Three qubits on a triangle with XY exchange, and two modes with bond and transverse coupling

With Pauli matrices X, Y, Z and untruncated oscillators a and b, in units of a's quantum,
H = 0.5(Z₁ + Z₂ + Z₃) − 0.25(X₁X₂ + Y₁Y₂ + X₁X₃ + Y₁Y₃ + X₂X₃ + Y₂Y₃) + a†a + b†b + 0.2(X₁X₂ + Y₁Y₂ − X₂X₃ − Y₂Y₃)(a + a†) + 0.3(X₁ − X₃)(b + b†).
Bound the ground energy E from below, by sums of squares and by constraints on the ground state's moments.

Bounds are rounded outwards (lower ones down, upper ones up). Gaps and percentages come from the printed numbers, unless stated otherwise.

H is real and commutes with Z₁Z₂Z₃(−1)^(b†b) and the relabelling (3 → 1, 1 → 3, a → −a, b → −b). A Ritz state with up to 8 quanta gives E ≤ −1.58779662, which is S ≈ 0.0878 below the uncoupled level at −1.500. Dropping the squares A†A with A = 0.2(X₁X₂ + Y₁Y₂ − X₂X₃ − Y₂Y₃) + a and A†A with A = 0.3(X₁ − X₃) + b leaves −0.34 + 0.5(Z₁ + Z₂ + Z₃) − 0.25(X₁X₂ + Y₁Y₂ + X₂X₃ + Y₂Y₃) + 0.08(Z₁Z₂ + Z₂Z₃) + 0.01X₁X₃ − 0.17Y₁Y₃, so E ≥ −1.7125, a gap of 1.4 S.

Any other squares A†A may be dropped too, if what remains acts on the qubits alone. Letting A combine a, a†, b, b† and qubit operators of the same symmetry gives −1.6253, closing 70% of that gap. Further terms in A, the best pair first, with the runners-up in brackets:
iY₂b and iY₂b†: −1.6105, 82% closed (in their place, the pair with iY₂a would reach about −1.6105 and that with X₂b −1.6106).
Z₂a and Z₂a†: −1.5923, 96% closed (in their place, the pair with Z₁Z₂Z₃a would reach about −1.5971 and that with Z₁X₂Z₃b −1.5994).
Z₁X₂Z₃b and Z₁X₂Z₃b†: −1.5891, 99% closed (in their place, the pair with iZ₁Y₂Z₃b would reach about −1.5892 and that with Z₁Z₃a −1.5916).
Z₁Z₃a and Z₁Z₃a†: −1.58867, 99% closed (in their place, the pair with Z₁Z₂Z₃a would reach about −1.58878 and that with X₂b −1.58888).

Pruned and rounded, such a certificate is H = R + Σ Qᵢⱼvᵢ†vⱼ, with Q positive semidefinite and given by its lower triangle:
v = (X₁X₂ − X₂X₃, i(X₁Y₂ − Y₂X₃), Y₁Y₂ − Y₂Y₃, i(X₁Y₃ − Y₁X₃), a, a†, iY₂b, iY₂b†),
Q = [0.057; 0.009, 0.111; 0.07, 0.082, 0.163; 0.036, 0.014, 0.071, 0.049; 0.186, 0.024, 0.159, 0.023, 0.985; 0.014, 0.024, 0.041, 0.023, 0, 0.015; −0.026, 0.271, 0.067, −0.033, 0.018, 0.033, 0.968; 0.026, 0.029, 0.067, 0.033, 0.033, 0.018, 0, 0.031].
v = (b),
Q = [0.001].
Expanding reproduces H's terms with oscillators, for example:
X₁b: 0.271 + 0.029 = 0.3
X₁X₂a: 0.186 + 0.014 = 0.2
Y₁Y₂a: 0.159 + 0.041 = 0.2
a†a: 0.985 + 0.015 = 1
b†b: 0.968 + 0.031 + 0.001 = 1
iY₁b: 0.067 − 0.067 = 0
iX₁Y₂a: −0.024 + 0.024 = 0
iX₁Y₃a: −0.023 + 0.023 = 0
X₁Z₂b: 0.026 − 0.026 = 0
X₁Y₂Y₃b: −0.033 + 0.033 = 0
What remains is R = −0.806 + 0.336(Z₁ + Z₃) + 0.536Z₂ − 0.25(X₁X₂ + X₂X₃) − 0.278(Y₁Y₂ + Y₂Y₃) + 0.14(Z₁Z₂ + Z₂Z₃) + 0.086X₁X₃ + 0.076Y₁Y₃ + 0.098Z₁Z₃ − 0.072(X₁X₂Z₃ + Z₁X₂X₃) − 0.036X₁Z₂X₃ − 0.142(Y₁Y₂Z₃ + Z₁Y₂Y₃), whose lowest eigenvalue gives E ≥ −1.641. This short version closes 57% of the first gap.

Allowing every A that is linear in the oscillators is the same as minimizing ⟨H⟩ over moments of degree 2 with all ⟨A†A⟩ ≥ 0, and gives −1.587837. An eigenstate also has ⟨[H, O]⟩ = 0, which that optimum violates. Of the most violated cases, these four gain most, with shares from unrounded bounds:
[H, Y₁Y₂a] = −0.2 + 0.2(Z₁Z₂ + Y₁Y₃) − 0.2iY₁Z₂X₃ − i(X₁Y₂a + Y₁X₂a) − Y₁Y₂a − 0.5i(Y₁Z₂X₃a + Z₁Y₂X₃a) + 0.6i(Z₁Y₂ab + Z₁Y₂b†a) − 0.4i(Y₁Z₂X₃a² + Y₁Z₂X₃a†a) has the mean 0.0011. Imposed alone, it closes 1.8% of what is left.
[H, iX₁Y₂Z₃a] = 0.2(X₁X₃ + Z₁Z₃ − Z₂Z₃) + 0.2iX₁Z₂Y₃ + 0.5(X₁X₃a − Z₁Z₃a − Y₂Y₃a + Z₂Z₃a) + X₁X₂Z₃a − Y₁Y₂Z₃a − iX₁Y₂Z₃a + 0.4(X₁X₃a² + X₁X₃a†a + Z₁Z₃a² + Z₁Z₃a†a − Z₂Z₃a² − Z₂Z₃a†a) − 0.6(X₁Y₂Y₃ab + X₁Y₂Y₃b†a) has the mean −0.0011. Imposed alone, it closes 1.7% of what is left.
[H, iX₁Y₂a] = 0.2(Z₁ − Z₂) + 0.2iX₁Y₃ + 0.2X₁Z₂X₃ − 0.5(Z₁a − Z₂a) + X₁X₂a − Y₁Y₂a − iX₁Y₂a + 0.5(X₁Z₂X₃a − Z₁Y₂Y₃a) + 0.4(Z₁a² + Z₁a†a − Z₂a² − Z₂a†a) + 0.4(X₁Z₂X₃a² + X₁Z₂X₃a†a) has the mean 0.0011. Imposed alone, it closes 1.5% of what is left.
[H, Y₁Y₂Z₃a] = −0.2Z₃ − 0.2iY₁X₃ + 0.2(Y₁Z₂Y₃ + Z₁Z₂Z₃) − 0.5i(Y₁X₃a + Y₂X₃a) − i(X₁Y₂Z₃a + Y₁X₂Z₃a) − Y₁Y₂Z₃a − 0.4i(Y₁X₃a² + Y₁X₃a†a) + 0.6i(Y₁Y₂Y₃ab + Y₁Y₂Y₃b†a + Z₁Y₂Z₃ab + Z₁Y₂Z₃b†a) has the mean −0.0011. Imposed alone, it closes 1.3% of what is left.
A ground state has ⟨O†[H, O]⟩ ≥ 0 as well, since O cannot lower its energy. The cases that limit the fourth moments are
O = a²: ⟨0.4(X₁X₂a†²a + Y₁Y₂a†²a − X₂X₃a†²a − Y₂Y₃a†²a) + 2a†²a²⟩ ≤ 0.
O = ab: ⟨0.3(X₁a†b†a − X₃a†b†a) + 0.2(X₁X₂a†b†b + Y₁Y₂a†b†b − X₂X₃a†b†b − Y₂Y₃a†b†b) + 2a†b†ab⟩ ≤ 0.
O = b²: ⟨0.6(X₁b†²b − X₃b†²b) + 2b†²b²⟩ ≤ 0.

In the table O runs over the products whose commutator fits the degree, and ⟨Oᵢ†[H, Oⱼ]⟩ is a positive matrix.
constraints | moments | lower bound | gap/S | time
degree 2: squares | 145 | −1.587837 | 4.6e-4 | 60 ms
and [H, O] | 145 | −1.587823 | 3.0e-4 | 70 ms
and O†[H, O] | 145 | −1.587823 | 3.0e-4 | 0.3 s
degree 4: squares alone | 627 | −1.587837 | 4.6e-4 | 2 s
and O†[H, O] for O = a², ab, b² | 627 | −1.5877978 | 1.3e-5 | 2 s
and [H, O] | 627 | −1.58779690 | 3.2e-6 | 2 s
and O†[H, O] | 627 | −1.58779663* | 1.1e-7 | 30 s
*Proved, but the solver was too inaccurate to tell whether these constraints give more.
Squares of degree 4 alone gain nothing, as their quartic terms cannot cancel. The solver's residuals are bounded with the ground state's ‖aᵏψ‖ ≤ 0.8ᵏ and ‖bᵏψ‖ ≤ 0.6ᵏ, which follow from taking those powers for O. Maximizing ⟨H⟩ under the last row's constraints gives E ≤ −1.5877964 with no trial state.

With ⟨H⟩ held below the Ritz bound, the sixth row encloses these moments of the equal mixture of ground states:
moment | first row's optimum (uncertified) | proved
⟨Z₁⟩ | −0.950 | [−0.9498, −0.9496]
⟨Z₂⟩ | −0.994 | [−0.9939, −0.9937]
⟨X₁X₂⟩ | −0.030 | [−0.0303, −0.0301]
⟨Y₁Y₂⟩ | 0.036 | [0.0361, 0.0363]
⟨X₁X₃⟩ | −0.148 | [−0.1486, −0.1484]
⟨Y₁Y₃⟩ | 0.067 | [0.0674, 0.0676]
⟨X₁b⟩ | −0.170 | [−0.1697, −0.1696]
⟨X₁X₂a⟩ | −0.019 | [−0.0193, −0.0192]
⟨Y₁Y₂a⟩ | 0.003 | [0.0032, 0.0033]